Three spinless fermions in a triple well, in one dimension

Three spinless fermions (ħ = m = 1) move in the continuum on the whole line, in the potential v(x) = −5 exp(−(x + 2)²) − 4 exp(−x²) − 4.5 exp(−(x − 2)²). They have the Gaussian repulsion w(r) = exp(−4r²). E is the lowest level, and E′ the second level.

Bounds, including those on v and orbital energies, are rounded outwards (lower ones down, upper ones up). Gaps come from the printed numbers.

Cutting the line at ±7 with Neumann conditions can only lower E, and v ≥ −0.001 outside. With one, two or three particles out there, their repulsion dropped and the rest bounded as below, the energy is at least −7.494 − 0.001 = −7.495, −3.928 − 2 × 0.001 = −3.930 or −3 × 0.001 = −0.003. So a lower bound for |x| < 7 holds on the whole line, up to −7.495.

Inside the cuts, orbitals 1 to 5 have energies of at least −3.9274, −3.5691, −3.0351, −1.8947, −1.1217. Dropping w gives E ≥ −3.9274 − 3.5691 − 3.0351 = −10.5316.

A preliminary trial state gives E ≤ −10.49. Bazley's inequality w ≥ P[P(w + c)⁻¹P]⁻¹P − c holds for any projection P and shift c > 0. If P keeps the orbital products with energy under the cutoff −10.49 + 3c, all others stay at or above −10.49, and a finite matrix gives the bound. Projected singly, the pairs in the orbitals (1,2,3), even or odd under exchange, would trade means for harmonic means:
pair | number | ⟨w⟩ | 1/⟨1/(w + 0.5)⟩ − 0.5
(1,2) odd | 1 | 0.0509 − 0.0474 ≈ 0.0035 | 0.0023
(1,3) odd | 1 | 0.1014 − 0.0856 ≈ 0.0158 | 0.0101
(2,3) odd | 1 | 0.151 − 0.135 ≈ 0.016 | 0.010
First order is about −10.5316 + 0.0035 + 0.0158 + 0.016 ≈ −10.496. The cutoff −8.99 keeps two states and gives −10.509. The best trial state's main configurations in the first eight orbitals have these uncertified weights.
orbitals | energy | in that matrix's lowest state | in the best trial state
(1,2,3) | −3.9274 − 3.5691 − 3.0351 = −10.5316 | 1.0000 | 0.9996
all others | – | under 0.0005 | 0.0004

Rayleigh–Ritz with walls at ±7 gives upper bounds, and gaps are relative to w's effect, 0.0338.
c | cutoff | Neumann states | lower | upper | gap | time
0.5 | −8.99 | 2 | −10.509 | −10.496 | 38% | 40 ms
1 | −7.49 | 8 | −10.5038 | −10.4967 | 21% | 40 ms
2 | −4.49 | 56 | −10.5005 | −10.4972 | 9.8% | 50 ms
3 | −1.49 | 173 | −10.4993 | −10.4974 | 5.6% | 80 ms
7 | 10.51 | 1306 | −10.49804 | −10.49780 | 0.71% | 1.0 s
So −10.49804 ≤ E ≤ −10.49780. Removing particles in turn leaves two particles in [−7.49311, −7.49309], costing 3.00469 to 3.00495, then one particle in [−3.92737, −3.92736], costing 3.56572 to 3.56575.

The same method encloses the other states.
state | bound without w (inside the cuts) | main orbitals and weight | lower | upper | minus E
second level | −9.3912 | (1,2,4), over 99% | −9.31906 | −9.31853 | [1.17874, 1.17951]
third level | −8.8572 | (1,3,4), over 99% | −8.76102 | −8.76032 | [1.73678, 1.73772]

Other repulsions give:
w | E | E′ − E
0.1 exp(−4r²) | [−10.52800, −10.52798] | [1.14446, 1.14454]
0.25 exp(−4r²) | [−10.52283, −10.52277] | [1.15027, 1.15062]
0.5 exp(−4r²) | [−10.51442, −10.51424] | [1.15944, 1.16072]
1.5 exp(−4r²) | [−10.4832, −10.4818] | [1.1908, 1.1999]